Anisotropic Rabi model: third level of a sector

A doublet (σz = ±1, σ₊ = σ₋† = |↑⟩⟨↓|) couples to an untruncated oscillator a. In units of a's quantum,
H = a†a + 1.5σz + 0.4(aσ₊ + a†σ₋) + 0.8(a†σ₊ + aσ₋).
Enclose the third-lowest eigenvalue E among the states that H connects to |0,↓⟩ (no quanta).

Bounds are rounded outwards (lower ones down, upper ones up). Gaps come from the printed numbers.

aσ₊ annihilates |0,↓⟩, and a†σ₊ and a†σ₋ alternately generate |0,↓⟩, |1,↑⟩, |2,↓⟩, |3,↑⟩, |4,↓⟩, …. In this chain d(n) = ⟨n|H|n⟩ and β(n) = ⟨n−1|H|n⟩², counting sites from 0.
|2j,↓⟩: d(2j) = 2j − 1.5, β(2j) = 0.16(2j).
|2j+1,↑⟩: d(2j+1) = (2j+1) + 1.5 = 2j + 2.5, β(2j+1) = 0.64(2j+1).
Thus d = −1.5, 2.5, 0.5, 4.5, 2.5, 6.5, 4.5, 8.5, … and β = 0, 0.64, 0.32, 1.92, 0.64, 3.2, 0.96, 4.48, ….

For any weight q > 0, a link can lower the energy by at most qψ(n)² + (β/q)ψ(n−1)², by a completed square. So H ≥ diag R, with R(n) = d(n) − q(n) − β(n+1)/q(n+1) and q(0) = 0. For the tail, q(2j) = 0.32(2j) and q(2j+1) = 0.8(2j+1) give
R(2j) = 2j − 1.5 − 0.32(2j) − 0.8 = 1.36j − 2.3,
R(2j+1) = 2j + 2.5 − 0.8(2j+1) − 0.5 = 0.4j + 1.2.
Beyond site 8, R(n) ≥ R(9) = 2.8 ≥ x = 1.626, so there the pivots of H − x, eliminated inwards by p(n) = d(n) − x − β(n+1)/p(n+1), are at least q(n). From q(9) = 7.2, rounding down:
p(8): 4.874 − 5.76/7.2 → 4.074
p(7): 6.874 − 1.28/4.074 → 6.559
p(6): 2.874 − 4.48/6.559 → 2.19
p(5): 4.874 − 0.96/2.19 → 4.435
p(4): 0.874 − 3.2/4.435 → 0.152
p(3): 2.874 − 0.64/0.152 → −1.337
p(2): −1.126 + 1.92/1.337 → 0.31
p(1): 0.874 − 0.32/0.31 → −0.159
p(0): −3.126 + 0.64/0.159 → 0.899
With two negative pivots, Sylvester's law of inertia allows at most two levels below x, so E ≥ 1.626.

Cutting the chain after site 8 can only raise each level (Ritz). At x = 1.628, rounding up:
p(8): 4.872 → 4.872
p(7): 6.872 − 1.28/4.872 → 6.61
p(6): 2.872 − 4.48/6.61 → 2.195
p(5): 4.872 − 0.96/2.195 → 4.435
p(4): 0.872 − 3.2/4.435 → 0.151
p(3): 2.872 − 0.64/0.151 → −1.366
p(2): −1.128 + 1.92/1.366 → 0.278
p(1): 0.872 − 0.32/0.278 → −0.279
p(0): −3.128 + 0.64/0.279 → −0.834
Three are negative, so E < 1.628.

Likewise, with more digits and enough sites to converge, for levels 1 to 4:
level | uncoupled | lower | upper
1 | −1.5 | −1.6606 | −1.6605
2 | 0.5 | −0.0587 | −0.0586
3 | 2.5 | 1.6268 | 1.6269
4 | 2.5 | 2.7527 | 2.7528
Levels 3 and 4 stay at least 1.12 apart.

Levels 2 to 4 have the mean spacing D ≈ 1.41. Each row is a separate certificate, whose pivots keep more digits than the worked ones.
last site kept | lower (pivots) | upper (chain cut there) | gap/D | time
2 | 0.42 (tail) | 2.79 | 1.7 | 2 ms
3 | 0.42 (tail) | 2.75 | 1.7 | 3 ms
5 | 1.618 | 1.681 | 0.045 | 2 ms
7 | 1.6263 | 1.6277 | 9.9e-4 | 3 ms
9 | 1.6268639 | 1.6268714 | 5.3e-6 | 3 ms
11 | 1.626867630 | 1.626867651 | 1.5e-8 | 3 ms
(tail): set by the least R further out.

The uncertified eigenvector's largest weights are 78.2% on |4,↓⟩, 12.7% on |5,↑⟩ and 2.8% on |3,↑⟩, with ⟨a†a⟩ ≈ 4.08 and ⟨σz⟩ ≈ −0.669.